Entropy of the six-colouring problem on the pyrochlore lattice

The infinite pyrochlore lattice has sites A, B, C and D in each cell (x,y,z). The bonds are A–B, A–B(−1,0,0), A–C, A–C(0,−1,0), A–D, A–D(0,0,−1), B–C, B–C(1,−1,0), B–D, B–D(1,0,−1), C–D, C–D(0,1,−1) and their translates, where a bare letter means cell 0. Each site has one of the colours a, b, c, d, e, f, and δᵢⱼ is 1 for equal colours and 0 otherwise. The Boltzmann weight has a factor (1 − δᵢⱼ) for each bond. Z sums these weights on a box of N sites with free boundaries. Bound p = lim (ln Z)/N, the entropy per site.

Bounds are rounded outwards (lower ones down, upper ones up). Gaps and percentages come from the printed numbers.

Give the states a, b, c, d, e, f independent probabilities (1, 0, 0, 0, 0, 0) on A; (0, 1, 0, 0, 0, 0) on B; (0, 0, 0, 1/2, 0, 1/2) on C; (0, 0, 1/2, 0, 1/2, 0) on D, which breaks no exclusion. No state has an entropy above p, so p ≥ 0.3465.

Order the sites by z, then y, then x, then letter, and write the weight as a product of one factor W per site, which depends on that site and on a few earlier ones, its shield. Summing over the last site turns its W into a number R(shield), and so on backwards, so each site multiplies Z by between min R and max R. Moving a positive factor from some sites in one W to their translates in another leaves p unchanged, and can make R more even. Each site is numbered 0, and its shield 1, 2, … is the first k of its list.
A: B(−1,0,0), C(0,−1,0), D(0,0,−1), D(0,1,−1), C(1,−1,0), D(1,0,−1), D(1,1,−1), D(−1,0,0)
B: A, C(1,−1,0), D(1,0,−1), D(0,1,−1), D(1,1,−1), C(2,−1,0), D(2,0,−1), D(1,−1,0)
C: B, A, D(0,1,−1), D(0,2,−1), D(−1,2,−1), D(1,1,−1), C(−1,0,0), D(−1,1,−1)
D: C, B, A, D(−1,0,0), D(1,−1,0), D(0,−1,0), D(1,1,−1), D(2,−1,0)
Shield states are listed up to permuting the colours. States that break an exclusion within the shield cannot occur, and are left out.

With nothing moved, only the sites that interact with site 0 matter.
A: With the exclusion already obeyed on 1–2, 1–3 and 2–3, W = (1 − δ₀₁)(1 − δ₀₂)(1 − δ₀₃), and R = 3 always.
B: With the exclusion already obeyed on 2–3, W = (1 − δ₀₁)(1 − δ₀₂)(1 − δ₀₃), so R(aab) = R(aba) = 4, R(abc) = 3.
C: With the exclusion already obeyed on 1–2, W = (1 − δ₀₁)(1 − δ₀₂)(1 − δ₀₃), so R(aba) = R(abb) = 4, R(abc) = 3.
D: With the exclusion already obeyed on 1–2, 1–3 and 2–3, W = (1 − δ₀₁)(1 − δ₀₂)(1 − δ₀₃), and R = 3 always.
Hence 3 × 3 × 3 × 3 ≤ e^(4p) ≤ 3 × 4 × 4 × 3, and 1.098 ≤ p ≤ 1.243.

At k = 4, move factors from 2,3 of C to 0,4 of A and 1,3 of C to 0,4 of B.
A: With the exclusion already obeyed on 1–2, 1–3 and 2–3, W = (1 − δ₀₁)(1 − δ₀₂)(1 − δ₀₃) · (4/3)^δ₀₄, so R(abca) = R(abcb) = R(abcc) = 3, R(abcd) = 4/3 + 2 = 10/3.
B: With the exclusion already obeyed on 2–3, W = (1 − δ₀₁)(1 − δ₀₂)(1 − δ₀₃) · (4/3)^δ₀₄, so R(aabc) = R(abac) = 4/3 + 3 = 13/3, R(abca) = R(abcb) = R(abcc) = 3, R(abcd) = 4/3 + 2 = 10/3, and otherwise R = 4.
C: With the exclusion already obeyed on 1–2, W = (1 − δ₀₁)(1 − δ₀₂)(1 − δ₀₃) · (3/4)^(δ₁₃ + δ₂₃), and R = 4×3/4 = 3 always.
D: With the exclusion already obeyed on 1–2, 1–3 and 2–3, W = (1 − δ₀₁)(1 − δ₀₂)(1 − δ₀₃), and R = 3 always.
Hence 3 × 3 × 3 × 3 ≤ e^(4p) ≤ 10/3 × 13/3 × 3 × 3, and 1.098 ≤ p ≤ 1.217.

Next, arbitrary moved factors are optimized for each side separately, the lower one by a local search. The upper bound is then the Markov entropy decomposition, which replaces the entropy per site by that of a site given its shield. Gaps are relative to Δ ≈ 1.15, the midpoint of the best bounds.
k | shield states | p ≥ | p ≤ | gap/Δ | time
3 | 8 | 1.098 | 1.243 | 13% | 0.2 s
4 | 28 | 1.098 | 1.210 | 9.7% | 0.4 s
5 | 108 | 1.110 | 1.205 | 8.3% | 2 s
6 | 439 | 1.115 | 1.174 | 5.1% | 0.2 s
7 | 1,860 | 1.127 | 1.169 | 3.7% | 0.7 s
8 | 7,715 | 1.135 | 1.166 | 2.7% | 3 s

The Bethe approximation, 1.2448, lies 6.9% of Δ above the best upper bound. At k = 6, the upper bound is 1.243 with nothing moved, no better with one-site factors, 1.180 with pairs, 1.175 with triples and 1.174 with four-site factors, as with all factors.